Three-index inequalities that P, Q and G leave violated

Example 1: the radical cation of carbon disulfide with its C–S3 bond stretched to 2.65 Å, in 6-31G

CS₂⁺, the radical cation of carbon disulfide (SMILES S=C=S, with its heavy atoms numbered from the left), with its C–S3 bond stretched from 1.56 to 2.65 Å. Its nuclei are fixed at these points, in Å:
S1 0 0 2.019
C 0 0 0.459
S3 0 0 −2.191
We keep 15 electrons in 24 localized ROHF/6-31G orbitals of the doublet, and freeze 22 core electrons. Filled in Hartree–Fock: 1 = s(S1), 2 = σ(S1–C), 3 = πy(S1–C), 4 = πx(S1–C), 5 = σ(C–S3), 6 = s(S3), 7 = px(S3). Half filled: 8 = py(S3). Empty: 9 = σ*(S1–C), 10 = πy*(S1–C), 11 = πx*(S1–C), 12 = σ*(C–S3). Outer (empty, and beyond the valence shells): 13–16 = s, px, py, pz on S1; 17–20 = s, px, py, pz on C; 21–24 = s, px, py, pz on S3.

H is the Hamiltonian in these orbitals, defined by its integrals rounded to doubles, and E₀ is its lowest doublet energy, in this finite basis and not the continuum. Energies are in millihartree, measured from the Hartree–Fock energy, rounded to −832.34120 hartree. Hartree–Fock means the solution that our iterations reach, which need not be the lowest. Bounds are proved, rounding errors included, and other numbers are only computed. The bounds are rounded outwards, and the windows between them come from the printed numbers. A solve can stop short of its optimum, usually by under 0.1 millihartree, so two solves of the same program can differ slightly.

A lower bound L comes from a semidefinite program that writes H − L as a sum of squares, plus terms that vanish at this electron number and spin. The P, Q and G conditions supply the squares O†O in which O is a sum of terms a_p a_q (P), of terms a†_p a†_q (Q), or of terms a†_p a_q and a constant (G). The T2′ condition supplies (C + u)†(C + u) + (C + v)(C + v)†, whose three-body parts cancel. Here C is a sum of cubic terms a†_p a_q a_r, and u and v are sums of single annihilators. The T1 condition supplies C†C + CC† with C a sum of terms a_p a_q a_r. We take the state with S_z = S, and call cubic terms doublet or quartet as they change S_z by ½ or 3/2. The quartet part of T2′ has no u or v, so it is plain T2. The dual program minimizes the energy over one- and two-electron density matrices that give the vanishing terms a zero mean and no allowed square a negative one. No real state need have these relaxed density matrices. A square's mean is a quadratic form in its coefficients, so each condition says that this form's matrix has no negative eigenvalue. To write it, we normal-order the terms with respect to Hartree–Fock, and count distinct products of spin-orbital operators as orthonormal.

An upper bound comes from a trial state, for which we try two or more choices of orbitals and starting point, suggested by a rough solve with the whole T2′ doublet, and keep the most promising. Apart from the bound, we compute the state's second-order perturbation correction, from a random sample of its terms if there are too many to sum.

A selected-CI trial state of about 500,000 determinants in localized orbitals gives E₀ ≤ −237.5, and second-order perturbation theory would lower its energy by 1.4. P, Q and G give E₀ ≥ −325.9, so the window between the bounds is 88.4 wide.

We show by hand that no state has the relaxed density matrices of P, Q and G. Any C that is cubic in creators and annihilators has {C†, C} = C†C + CC† ≥ 0, and this anticommutator is at most a two-electron operator. To find short C that violate it, we take the terms that weigh most in the lowest eigenvectors of the T1 and T2 matrices, up to 900 for each spin and symmetry, and run a beam search over sums of up to four of them. Here are a few, picked for both violation and variety, with their coefficients rounded to integers. Spin orbitals are written as an orbital's number and a spin, n is a†a, and means are in thousandths. Everything is real, so ⟨{B†, A}⟩ = ⟨{A†, B}⟩.

Inequality 1 is of type T1, on 7 = px(S3) and 8 = py(S3).
Let C = a8↓ a7↓ a8↑.
{C†, C} = 1 − n8↑ − n7↓ − n8↓ + n7↓ n8↑ + n8↑ n8↓ + n7↓ n8↓
operator | trial state | relaxed
n8↑ | 982.5 | 914.1
n7↓ | 981.7 | 428.8
n8↓ | 13.0 | 419.1
n7↓ n8↑ | 965.8 | 383.3
n8↑ n8↓ | 1.2 | 339.4
n7↓ n8↓ | 12.2 | 14.0
At the relaxed density matrices:
⟨{C†, C}⟩ = 1000 − 914.1 − 428.8 − 419.1 + 383.3 + 339.4 + 14.0 = −25.3
That is negative, where the trial state gives 2.0. Imposing T1 on this triple of orbitals, with every choice of spins, raises the lower bound by 0.06.

Inequality 2 is of type T1, on 3 = πy(S1–C), 4 = πx(S1–C), 7 = px(S3), 8 = py(S3) and 10 = πy*(S1–C).
Let A = a10↓ a8↓ a3↓ and B = a10↓ a7↓ a4↓.
{A†, A} = 1 − n3↓ − n8↓ − n10↓ + n3↓ n8↓ + n3↓ n10↓ + n8↓ n10↓
{B†, B} = 1 − n4↓ − n7↓ − n10↓ + n4↓ n7↓ + n4↓ n10↓ + n7↓ n10↓
{A†, B} = a†3↓ a†8↓ a7↓ a4↓
operator | trial state | relaxed
n3↓ | 942.52 | 926.90
n8↓ | 12.99 | 419.05
n10↓ | 57.86 | 116.87
n3↓ n8↓ | 11.71 | 380.58
n3↓ n10↓ | 10.79 | 52.81
n8↓ n10↓ | 0.67 | 7.43
a†3↓ a†8↓ a7↓ a4↓ | 0.03 | −10.77
n4↓ | 944.33 | 925.13
n7↓ | 981.68 | 428.84
n4↓ n7↓ | 926.74 | 388.72
n4↓ n10↓ | 49.93 | 98.33
n7↓ n10↓ | 56.80 | 37.00
At the relaxed density matrices:
⟨{A†, A}⟩ = 1000 − 926.90 − 419.05 − 116.87 + 380.58 + 52.81 + 7.43 = −22.00
⟨{B†, B}⟩ = 1000 − 925.13 − 428.84 − 116.87 + 388.72 + 98.33 + 37.00 = 53.21
⟨{A†, B}⟩ = −10.77
Take C = 4A + B. Then ⟨{C†, C}⟩ = −16·22.00 + 53.21 − 8·10.77 = −384.95.
That is negative, where the trial state gives 206.64. Imposing T1 on these triples of orbitals, with every choice of spins, raises the lower bound by 0.02.

Inequality 3 is of type T2, on 3 = πy(S1–C), 4 = πx(S1–C), 7 = px(S3), 8 = py(S3) and 10 = πy*(S1–C).
Let A = a†8↑ a10↓ a3↓ and B = a†7↑ a10↓ a4↓.
{A†, A} = n8↑ − n3↓ n8↑ − n8↑ n10↓ + n3↓ n10↓
{B†, B} = n7↑ − n4↓ n7↑ − n7↑ n10↓ + n4↓ n10↓
{A†, B} = −a†7↑ a†3↓ a4↓ a8↑
operator | trial state | relaxed
n8↑ | 982.5 | 914.1
n3↓ n8↑ | 926.3 | 865.2
n8↑ n10↓ | 56.9 | 113.5
n3↓ n10↓ | 10.8 | 52.8
a†7↑ a†3↓ a4↓ a8↑ | 0.0 | 10.9
n7↑ | 985.8 | 916.6
n4↓ n7↑ | 930.8 | 865.7
n7↑ n10↓ | 57.1 | 115.4
n4↓ n10↓ | 49.9 | 98.3
At the relaxed density matrices:
⟨{A†, A}⟩ = 914.1 − 865.2 − 113.5 + 52.8 = −11.8
⟨{B†, B}⟩ = 916.6 − 865.7 − 115.4 + 98.3 = 33.8
⟨{A†, B}⟩ = −10.9
Take C = 3A + B. Then ⟨{C†, C}⟩ = −9·11.8 + 33.8 − 6·10.9 = −137.8.
That is negative, where the trial state gives 138.7. Imposing T2′ on these triples of orbitals, with every choice of spins and any u and v, raises the lower bound by 0.02.

Inequality 4 is of type T2, on 4 = πx(S1–C), 10 = πy*(S1–C) and 11 = πx*(S1–C).
Let A = a†10↑ a11↑ a4↑ and B = a†10↓ a4↓ a11↑.
{A†, A} = n10↑ − n4↑ n10↑ + n4↑ n11↑ − n10↑ n11↑
{B†, B} = n10↓ + n4↓ n11↑ − n10↓ n11↑ − n4↓ n10↓
{A†, B} = −a†4↑ a†10↓ a4↓ a10↑
operator | trial state | relaxed
n10↑ | 54.9 | 77.9
n4↑ n10↑ | 47.1 | 62.4
n4↑ n11↑ | 12.2 | 15.5
n10↑ n11↑ | 5.7 | 31.2
a†4↑ a†10↓ a4↓ a10↑ | −3.4 | −15.0
n10↓ | 57.9 | 116.9
n4↓ n11↑ | 26.7 | 28.3
n10↓ n11↑ | 13.3 | 38.8
n4↓ n10↓ | 49.9 | 98.3
At the relaxed density matrices:
⟨{A†, A}⟩ = 77.9 − 62.4 + 15.5 − 31.2 = −0.2
⟨{B†, B}⟩ = 116.9 + 28.3 − 38.8 − 98.3 = 8.1
⟨{A†, B}⟩ = 15.0
Take C = A − B. Then ⟨{C†, C}⟩ = −0.2 + 8.1 − 2·15.0 = −22.1.
That is negative, where the trial state gives 28.9. Imposing T2′ on these triples of orbitals, with every choice of spins and any u and v, raises the lower bound by 0.14.

Inequality 5 is of type T1, on 4 = πx(S1–C), 7 = px(S3), 8 = py(S3) and 12 = σ*(C–S3).
Let A = a8↓ a7↓ a7↑, B = a12↓ a8↓ a12↑ and D = a8↓ a4↓ a7↑.
{A†, A} = 1 − n7↑ − n7↓ − n8↓ + n7↑ n7↓ + n7↑ n8↓ + n7↓ n8↓
{B†, B} = 1 − n12↑ − n8↓ − n12↓ + n8↓ n12↑ + n12↑ n12↓ + n8↓ n12↓
{D†, D} = 1 − n7↑ − n4↓ − n8↓ + n4↓ n7↑ + n7↑ n8↓ + n4↓ n8↓
{A†, B} = −a†7↑ a†7↓ a12↓ a12↑
{A†, D} = −a†7↓ a4↓ + n7↑ a†7↓ a4↓ + n8↓ a†7↓ a4↓
{B†, D} = −a†12↑ a†12↓ a4↓ a7↑
operator | trial state | relaxed
n7↑ | 985.79 | 916.65
n7↓ | 981.68 | 428.84
n8↓ | 12.99 | 419.05
n7↑ n7↓ | 975.66 | 351.56
n7↑ n8↓ | 12.72 | 374.48
n7↓ n8↓ | 12.17 | 13.99
a†7↑ a†7↓ a12↓ a12↑ | −68.85 | −46.00
a†7↓ a4↓ | −3.29 | 27.84
n7↑ a†7↓ a4↓ | −3.40 | 26.88
n8↓ a†7↓ a4↓ | −0.18 | 25.99
n12↑ | 120.29 | 348.21
n12↓ | 71.48 | 139.55
n8↓ n12↑ | 10.94 | 126.60
n12↑ n12↓ | 43.11 | 67.62
n8↓ n12↓ | 0.39 | 51.66
a†12↑ a†12↓ a4↓ a7↑ | 0.66 | 8.79
n4↓ | 944.33 | 925.13
n4↓ n7↑ | 930.79 | 865.74
n4↓ n8↓ | 12.14 | 383.12
At the relaxed density matrices:
⟨{A†, A}⟩ = 1000 − 916.65 − 428.84 − 419.05 + 351.56 + 374.48 + 13.99 = −24.51
⟨{B†, B}⟩ = 1000 − 348.21 − 419.05 − 139.55 + 126.60 + 67.62 + 51.66 = 339.07
⟨{D†, D}⟩ = 1000 − 916.65 − 925.13 − 419.05 + 865.74 + 374.48 + 383.12 = 362.51
⟨{A†, B}⟩ = 46.00
⟨{A†, D}⟩ = −27.84 + 26.88 + 25.99 = 25.03
⟨{B†, D}⟩ = −8.79
Take C = 8A − B − D. Then ⟨{C†, C}⟩ = −64·24.51 + 339.07 + 362.51 − 16·46.00 − 16·25.03 − 2·8.79 = −2021.12.
That is negative, where the trial state gives 1049.70. Imposing T1 on these triples of orbitals, with every choice of spins, raises the lower bound by 0.10.

Inequality 6 is of type T1, on 3 = πy(S1–C), 4 = πx(S1–C), 5 = σ(C–S3), 7 = px(S3), 8 = py(S3), 10 = πy*(S1–C), 11 = πx*(S1–C) and 12 = σ*(C–S3).
Let A = a11↓ a7↓ a4↓, B = a10↓ a7↓ a3↓, D = a11↓ a8↓ a3↓ and F = a12↓ a7↓ a5↓.
{A†, A} = 1 − n4↓ − n7↓ − n11↓ + n4↓ n7↓ + n4↓ n11↓ + n7↓ n11↓
{B†, B} = 1 − n3↓ − n7↓ − n10↓ + n3↓ n7↓ + n3↓ n10↓ + n7↓ n10↓
{D†, D} = 1 − n3↓ − n8↓ − n11↓ + n3↓ n8↓ + n3↓ n11↓ + n8↓ n11↓
{F†, F} = 1 − n5↓ − n7↓ − n12↓ + n5↓ n7↓ + n5↓ n12↓ + n7↓ n12↓
{A†, B} = a†4↓ a†11↓ a10↓ a3↓
{A†, D} = a†4↓ a†7↓ a8↓ a3↓
{A†, F} = a†4↓ a†11↓ a12↓ a5↓
{B†, D} = a†7↓ a†10↓ a11↓ a8↓
{B†, F} = a†3↓ a†10↓ a12↓ a5↓
{D†, F} = 0
operator | trial state | relaxed
n4↓ | 944.33 | 925.13
n7↓ | 981.68 | 428.84
n11↓ | 60.70 | 115.67
n4↓ n7↓ | 926.74 | 388.72
n4↓ n11↓ | 14.95 | 51.24
n7↓ n11↓ | 55.59 | 7.70
a†4↓ a†11↓ a10↓ a3↓ | −1.10 | −2.08
a†4↓ a†7↓ a8↓ a3↓ | 0.03 | −10.77
a†4↓ a†11↓ a12↓ a5↓ | 2.23 | 3.86
n3↓ | 942.52 | 926.90
n10↓ | 57.86 | 116.87
n3↓ n7↓ | 925.23 | 393.75
n3↓ n10↓ | 10.79 | 52.81
n7↓ n10↓ | 56.80 | 37.00
a†7↓ a†10↓ a11↓ a8↓ | −0.47 | −31.13
a†3↓ a†10↓ a12↓ a5↓ | 2.28 | 4.00
n8↓ | 12.99 | 419.05
n3↓ n8↓ | 11.71 | 380.58
n3↓ n11↓ | 52.46 | 97.50
n8↓ n11↓ | 0.73 | 36.46
n5↓ | 925.62 | 908.36
n12↓ | 71.48 | 139.55
n5↓ n7↓ | 909.51 | 390.32
n5↓ n12↓ | 24.12 | 59.35
n7↓ n12↓ | 63.29 | 52.25
At the relaxed density matrices:
⟨{A†, A}⟩ = 1000 − 925.13 − 428.84 − 115.67 + 388.72 + 51.24 + 7.70 = −21.98
⟨{B†, B}⟩ = 1000 − 926.90 − 428.84 − 116.87 + 393.75 + 52.81 + 37.00 = 10.95
⟨{D†, D}⟩ = 1000 − 926.90 − 419.05 − 115.67 + 380.58 + 97.50 + 36.46 = 52.92
⟨{F†, F}⟩ = 1000 − 908.36 − 428.84 − 139.55 + 390.32 + 59.35 + 52.25 = 25.17
⟨{A†, B}⟩ = −2.08
⟨{A†, D}⟩ = −10.77
⟨{A†, F}⟩ = 3.86
⟨{B†, D}⟩ = −31.13
⟨{B†, F}⟩ = 4.00
Take C = 6A + 2B + D − F. Then ⟨{C†, C}⟩ = −36·21.98 + 4·10.95 + 52.92 + 25.17 − 24·2.08 − 12·10.77 − 12·3.86 − 4·31.13 − 4·4.00 = −1035.39.
That is negative, where the trial state gives 426.59. Imposing T1 on these triples of orbitals, with every choice of spins, raises the lower bound by 0.06.

Now we try longer operators. For each condition below we find the lowest eigenvector of its whole matrix at the relaxed density matrices of P, Q and G. We rank its cubic terms by their squared coefficient times their diagonal element's height above that eigenvalue. We take the highest, with every choice of spins on the same orbitals, and impose the condition on those alone, with any u and v for T2′. The eigenvalues are those of that smaller matrix, in thousandths. A negative eigenvalue is a violation, and any above −0.05 is shown as 0.

T1 quartet:
cubic terms | lowest eigenvalue | fifth | E₀ ≥ | gain
20 | −27.8 | −2.5 | −325.8 | 0.1
60 | −28.8 | −3.4 | −325.7 | 0.2
200 | −29.4 | −4.3 | −325.7 | 0.2
4048 (all) | −29.5 | −12.4 | −324.0 | 1.9

T2′ doublet:
cubic terms | lowest eigenvalue | fifth | E₀ ≥ | gain
48 | −40.0 | 0 | −324.5 | 1.4
106 | −66.0 | −4.9 | −322.0 | 3.9
376 | −85.9 | −20.6 | −316.9 | 9.0
1144 | −98.5 | −34.9 | −305.8 | 20.1
3166 | −105.3 | −44.8 | −287.9 | 38.0
8240 | −106.9 | −49.1 | −266.6 | 59.3
40896 (all) | −107.0 | −65.5 | −248.6 | 77.3

Example 2: MgCl at 2.16 Å (doublet), in 6-31G

The definitions and methods carry over from above, with every symbol now referring to this example.

MgCl, with its nuclei 2.16 Å apart along z. We keep 9 electrons in 16 localized ROHF/6-31G orbitals of the doublet, and freeze 20 core electrons. Filled in Hartree–Fock: 1 = σ(Mg–Cl), 2 = sp(Cl), 3 = px(Cl), 4 = py(Cl). Half filled: 5 = s(Mg). Empty: 6 = px(Mg), 7 = py(Mg), 8 = σ*(Mg–Cl). Outer (empty, and beyond the valence shells): 9–12 = s, px, py, pz on Mg; 13–16 = s, px, py, pz on Cl.

Energies are in millihartree, measured from the Hartree–Fock energy, rounded to −659.12439 hartree.

A selected-CI trial state of about 67,000 determinants in natural orbitals gives E₀ ≤ −56.07, and second-order perturbation theory would lower its energy by 0.01. P, Q and G give E₀ ≥ −65.37, so the window between the bounds is 9.30 wide.

Inequality 1 is of type T1, on 3 = px(Cl), 4 = py(Cl), 6 = px(Mg) and 14 = outer px(Cl).
Let A = a14↓ a4↓ a3↓ and B = a6↓ a4↓ a3↓.
{A†, A} = 1 − n3↓ − n4↓ − n14↓ + n3↓ n4↓ + n3↓ n14↓ + n4↓ n14↓
{B†, B} = 1 − n3↓ − n4↓ − n6↓ + n3↓ n4↓ + n3↓ n6↓ + n4↓ n6↓
{A†, B} = −a†14↓ a6↓ + n3↓ a†14↓ a6↓ + n4↓ a†14↓ a6↓
operator | trial state | relaxed
n3↓ | 990.89 | 986.77
n4↓ | 990.89 | 986.77
n14↓ | 5.13 | 5.72
n3↓ n4↓ | 982.52 | 974.24
n3↓ n14↓ | 0.45 | 0.13
n4↓ n14↓ | 4.58 | 4.81
a†14↓ a6↓ | 3.24 | 3.45
n3↓ a†14↓ a6↓ | 0.19 | 0.02
n4↓ a†14↓ a6↓ | 2.88 | 2.84
n6↓ | 3.97 | 5.41
n3↓ n6↓ | 1.24 | 1.11
n4↓ n6↓ | 3.66 | 4.16
At the relaxed density matrices:
⟨{A†, A}⟩ = 1000 − 986.77 − 986.77 − 5.72 + 974.24 + 0.13 + 4.81 = −0.08
⟨{B†, B}⟩ = 1000 − 986.77 − 986.77 − 5.41 + 974.24 + 1.11 + 4.16 = 0.56
⟨{A†, B}⟩ = −3.45 + 0.02 + 2.84 = −0.59
Take C = 2A + B. Then ⟨{C†, C}⟩ = −4·0.08 + 0.56 − 4·0.59 = −2.12.
That is negative, where the trial state gives 3.55. Imposing T1 on these triples of orbitals, with every choice of spins, raises the lower bound by less than 0.01.

Inequality 2 is of type T2, on 1 = σ(Mg–Cl), 2 = sp(Cl), 3 = px(Cl), 4 = py(Cl) and 5 = s(Mg).
Let A = a†1↑ a4↓ a3↓, B = a†5↑ a4↓ a3↓ and D = a†2↑ a4↓ a3↓.
{A†, A} = n1↑ − n1↑ n3↓ − n1↑ n4↓ + n3↓ n4↓
{B†, B} = n5↑ − n3↓ n5↑ − n4↓ n5↑ + n3↓ n4↓
{D†, D} = n2↑ − n2↑ n3↓ − n2↑ n4↓ + n3↓ n4↓
{A†, B} = a†5↑ a1↑ − n3↓ a†5↑ a1↑ − n4↓ a†5↑ a1↑
{A†, D} = a†2↑ a1↑ − n3↓ a†2↑ a1↑ − n4↓ a†2↑ a1↑
{B†, D} = a†2↑ a5↑ − n3↓ a†2↑ a5↑ − n4↓ a†2↑ a5↑
operator | trial state | relaxed
n1↑ | 993.15 | 991.85
n1↑ n3↓ | 985.26 | 981.43
n1↑ n4↓ | 985.26 | 981.43
n3↓ n4↓ | 982.52 | 974.24
a†5↑ a1↑ | 1.23 | 0.90
n3↓ a†5↑ a1↑ | 1.08 | 1.87
n4↓ a†5↑ a1↑ | 1.08 | 1.87
a†2↑ a1↑ | 2.49 | 2.49
n3↓ a†2↑ a1↑ | 2.24 | 2.56
n4↓ a†2↑ a1↑ | 2.24 | 2.56
n5↑ | 992.77 | 986.46
n3↓ n5↑ | 984.67 | 979.46
n4↓ n5↑ | 984.67 | 979.46
a†2↑ a5↑ | −0.25 | −0.03
n3↓ a†2↑ a5↑ | −0.20 | −0.28
n4↓ a†2↑ a5↑ | −0.20 | −0.28
n2↑ | 993.64 | 992.30
n2↑ n3↓ | 985.62 | 981.75
n2↑ n4↓ | 985.62 | 981.75
At the relaxed density matrices:
⟨{A†, A}⟩ = 991.85 − 981.43 − 981.43 + 974.24 = 3.23
⟨{B†, B}⟩ = 986.46 − 979.46 − 979.46 + 974.24 = 1.78
⟨{D†, D}⟩ = 992.30 − 981.75 − 981.75 + 974.24 = 3.04
⟨{A†, B}⟩ = 0.90 − 1.87 − 1.87 = −2.84
⟨{A†, D}⟩ = 2.49 − 2.56 − 2.56 = −2.63
⟨{B†, D}⟩ = −0.03 + 0.28 + 0.28 = 0.53
Take C = 2A + 2B + D. Then ⟨{C†, C}⟩ = 4·3.23 + 4·1.78 + 3.04 − 8·2.84 − 4·2.63 + 4·0.53 = −8.04.
That is negative, where the trial state gives 34.52. Imposing T2′ on these triples of orbitals, with every choice of spins and any u and v, raises the lower bound by less than 0.01.

Inequality 3 is of type T1, on 2 = sp(Cl), 4 = py(Cl), 7 = py(Mg), 13 = outer s(Cl) and 15 = outer py(Cl).
Let A = a15↑ a4↑ a4↓, B = a7↑ a4↑ a4↓ and D = a4↑ a2↑ a13↓.
{A†, A} = 1 − n4↑ − n15↑ − n4↓ + n4↑ n15↑ + n4↑ n4↓ + n4↓ n15↑
{B†, B} = 1 − n4↑ − n7↑ − n4↓ + n4↑ n7↑ + n4↑ n4↓ + n4↓ n7↑
{D†, D} = 1 − n2↑ − n4↑ − n13↓ + n2↑ n4↑ + n2↑ n13↓ + n4↑ n13↓
{A†, B} = −a†15↑ a7↑ + n4↑ a†15↑ a7↑ + n4↓ a†15↑ a7↑
{A†, D} = −a†15↑ a†4↓ a13↓ a2↑
{B†, D} = −a†7↑ a†4↓ a13↓ a2↑
operator | trial state | relaxed
n4↑ | 989.83 | 987.07
n15↑ | 5.07 | 5.68
n4↓ | 990.89 | 986.77
n4↑ n15↑ | 0.48 | 0.23
n4↑ n4↓ | 983.63 | 977.89
n4↓ n15↑ | 3.13 | 2.50
a†15↑ a7↑ | 3.29 | 3.49
n4↑ a†15↑ a7↑ | 0.06 | −0.05
n4↓ a†15↑ a7↑ | 2.17 | 1.72
a†15↑ a†4↓ a13↓ a2↑ | −0.23 | −0.58
n7↑ | 6.82 | 10.54
n4↑ n7↑ | 2.16 | 2.48
n4↓ n7↑ | 5.16 | 6.44
a†7↑ a†4↓ a13↓ a2↑ | −0.19 | −0.63
n2↑ | 993.64 | 992.30
n13↓ | 2.77 | 3.61
n2↑ n4↑ | 984.00 | 981.14
n2↑ n13↓ | 2.03 | 1.94
n4↑ n13↓ | 2.12 | 2.12
At the relaxed density matrices:
⟨{A†, A}⟩ = 1000 − 987.07 − 5.68 − 986.77 + 0.23 + 977.89 + 2.50 = 1.10
⟨{B†, B}⟩ = 1000 − 987.07 − 10.54 − 986.77 + 2.48 + 977.89 + 6.44 = 2.43
⟨{D†, D}⟩ = 1000 − 992.30 − 987.07 − 3.61 + 981.14 + 1.94 + 2.12 = 2.22
⟨{A†, B}⟩ = −3.49 − 0.05 + 1.72 = −1.82
⟨{A†, D}⟩ = 0.58
⟨{B†, D}⟩ = 0.63
Take C = 3A + 2B − D. Then ⟨{C†, C}⟩ = 9·1.10 + 4·2.43 + 2.22 − 12·1.82 − 6·0.58 − 4·0.63 = −6.00.
That is negative, where the trial state gives 13.74. Imposing T1 on these triples of orbitals, with every choice of spins, raises the lower bound by less than 0.01.

Inequality 4 is of type T1, on 1 = σ(Mg–Cl), 3 = px(Cl), 4 = py(Cl), 7 = py(Mg), 8 = σ*(Mg–Cl) and 15 = outer py(Cl).
Let A = a15↓ a4↓ a3↓, B = a7↓ a4↓ a3↓ and D = a8↓ a3↓ a1↓.
{A†, A} = 1 − n3↓ − n4↓ − n15↓ + n3↓ n4↓ + n3↓ n15↓ + n4↓ n15↓
{B†, B} = 1 − n3↓ − n4↓ − n7↓ + n3↓ n4↓ + n3↓ n7↓ + n4↓ n7↓
{D†, D} = 1 − n1↓ − n3↓ − n8↓ + n1↓ n3↓ + n1↓ n8↓ + n3↓ n8↓
{A†, B} = −a†15↓ a7↓ + n3↓ a†15↓ a7↓ + n4↓ a†15↓ a7↓
{A†, D} = −a†4↓ a†15↓ a8↓ a1↓
{B†, D} = −a†4↓ a†7↓ a8↓ a1↓
operator | trial state | relaxed
n3↓ | 990.89 | 986.77
n4↓ | 990.89 | 986.77
n15↓ | 5.13 | 5.72
n3↓ n4↓ | 982.52 | 974.24
n3↓ n15↓ | 4.58 | 4.81
n4↓ n15↓ | 0.45 | 0.13
a†15↓ a7↓ | 3.24 | 3.45
n3↓ a†15↓ a7↓ | 2.88 | 2.84
n4↓ a†15↓ a7↓ | 0.19 | 0.02
a†4↓ a†15↓ a8↓ a1↓ | −0.20 | −0.30
n7↓ | 3.97 | 5.41
n3↓ n7↓ | 3.66 | 4.16
n4↓ n7↓ | 1.24 | 1.11
a†4↓ a†7↓ a8↓ a1↓ | −0.50 | −0.88
n1↓ | 989.48 | 987.76
n8↓ | 5.37 | 7.15
n1↓ n3↓ | 981.02 | 977.38
n1↓ n8↓ | 1.65 | 2.14
n3↓ n8↓ | 4.56 | 5.22
At the relaxed density matrices:
⟨{A†, A}⟩ = 1000 − 986.77 − 986.77 − 5.72 + 974.24 + 4.81 + 0.13 = −0.08
⟨{B†, B}⟩ = 1000 − 986.77 − 986.77 − 5.41 + 974.24 + 4.16 + 1.11 = 0.56
⟨{D†, D}⟩ = 1000 − 987.76 − 986.77 − 7.15 + 977.38 + 2.14 + 5.22 = 3.06
⟨{A†, B}⟩ = −3.45 + 2.84 + 0.02 = −0.59
⟨{A†, D}⟩ = 0.30
⟨{B†, D}⟩ = 0.88
Take C = 3A + 2B − D. Then ⟨{C†, C}⟩ = −9·0.08 + 4·0.56 + 3.06 − 12·0.59 − 6·0.30 − 4·0.88 = −7.82.
That is negative, where the trial state gives 8.69. Imposing T1 on these triples of orbitals, with every choice of spins, raises the lower bound by less than 0.01.

Inequality 5 is of type T1, on 1 = σ(Mg–Cl), 2 = sp(Cl), 3 = px(Cl), 6 = px(Mg), 13 = outer s(Cl) and 14 = outer px(Cl).
Let A = a14↑ a3↑ a3↓, B = a6↑ a3↑ a3↓, D = a3↑ a2↑ a13↓ and F = a14↑ a1↑ a1↓.
{A†, A} = 1 − n3↑ − n14↑ − n3↓ + n3↑ n14↑ + n3↑ n3↓ + n3↓ n14↑
{B†, B} = 1 − n3↑ − n6↑ − n3↓ + n3↑ n6↑ + n3↑ n3↓ + n3↓ n6↑
{D†, D} = 1 − n2↑ − n3↑ − n13↓ + n2↑ n3↑ + n2↑ n13↓ + n3↑ n13↓
{F†, F} = 1 − n1↑ − n14↑ − n1↓ + n1↑ n14↑ + n1↑ n1↓ + n1↓ n14↑
{A†, B} = −a†14↑ a6↑ + n3↑ a†14↑ a6↑ + n3↓ a†14↑ a6↑
{A†, D} = −a†14↑ a†3↓ a13↓ a2↑
{A†, F} = a†3↑ a†3↓ a1↓ a1↑
{B†, D} = −a†6↑ a†3↓ a13↓ a2↑
{B†, F} = 0
{D†, F} = 0
operator | trial state | relaxed
n3↑ | 989.83 | 987.07
n14↑ | 5.07 | 5.68
n3↓ | 990.89 | 986.77
n3↑ n14↑ | 0.48 | 0.23
n3↑ n3↓ | 983.63 | 977.89
n3↓ n14↑ | 3.13 | 2.50
a†14↑ a6↑ | 3.29 | 3.49
n3↑ a†14↑ a6↑ | 0.06 | −0.05
n3↓ a†14↑ a6↑ | 2.17 | 1.72
a†14↑ a†3↓ a13↓ a2↑ | −0.23 | −0.58
a†3↑ a†3↓ a1↓ a1↑ | 1.08 | 1.37
n6↑ | 6.82 | 10.54
n3↑ n6↑ | 2.16 | 2.48
n3↓ n6↑ | 5.16 | 6.45
a†6↑ a†3↓ a13↓ a2↑ | −0.19 | −0.63
n2↑ | 993.64 | 992.30
n13↓ | 2.77 | 3.61
n2↑ n3↑ | 984.00 | 981.14
n2↑ n13↓ | 2.03 | 1.94
n3↑ n13↓ | 2.12 | 2.12
n1↑ | 993.15 | 991.85
n1↓ | 989.48 | 987.76
n1↑ n14↑ | 4.62 | 4.39
n1↑ n1↓ | 985.33 | 984.26
n1↓ n14↑ | 4.23 | 3.39
At the relaxed density matrices:
⟨{A†, A}⟩ = 1000 − 987.07 − 5.68 − 986.77 + 0.23 + 977.89 + 2.50 = 1.10
⟨{B†, B}⟩ = 1000 − 987.07 − 10.54 − 986.77 + 2.48 + 977.89 + 6.45 = 2.44
⟨{D†, D}⟩ = 1000 − 992.30 − 987.07 − 3.61 + 981.14 + 1.94 + 2.12 = 2.22
⟨{F†, F}⟩ = 1000 − 991.85 − 5.68 − 987.76 + 4.39 + 984.26 + 3.39 = 6.75
⟨{A†, B}⟩ = −3.49 − 0.05 + 1.72 = −1.82
⟨{A†, D}⟩ = 0.58
⟨{A†, F}⟩ = 1.37
⟨{B†, D}⟩ = 0.63
Take C = 4A + 3B − D − F. Then ⟨{C†, C}⟩ = 16·1.10 + 9·2.44 + 2.22 + 6.75 − 24·1.82 − 8·0.58 − 8·1.37 − 6·0.63 = −14.53.
That is negative, where the trial state gives 25.22. Imposing T1 on these triples of orbitals, with every choice of spins, raises the lower bound by less than 0.01.

Now we try longer operators.

T1 doublet:
cubic terms | lowest eigenvalue | fifth | E₀ ≥ | gain
34 | −0.8 | 0 | −65.37 | 0.00
118 | −2.5 | −0.5 | −65.09 | 0.28
330 | −3.5 | −1.3 | −64.48 | 0.89
3840 (all) | −3.7 | −2.8 | −61.50 | 3.87

T1 quartet:
cubic terms | lowest eigenvalue | fifth | E₀ ≥ | gain
20 | −1.1 | 0 | −65.32 | 0.05
60 | −1.5 | 0 | −65.28 | 0.09
1120 (all) | −1.5 | −1.2 | −64.76 | 0.61

T2 quartet:
cubic terms | lowest eigenvalue | fifth | E₀ ≥ | gain
20 | −0.1 | 0 | −65.37 | 0.00
60 | −1.6 | 0 | −65.34 | 0.03
200 | −2.7 | −0.4 | −65.19 | 0.18
3840 (all) | −3.3 | −2.7 | −61.51 | 3.86

T2′ doublet:
cubic terms | lowest eigenvalue | fifth | E₀ ≥ | gain
52 | 0 | 0 | −65.37 | 0.00
138 | −1.9 | 0 | −65.33 | 0.04
354 | −5.4 | −0.9 | −64.89 | 0.48
976 | −7.9 | −4.3 | −61.75 | 3.62
12032 (all) | −8.9 | −7.2 | −56.31 | 9.06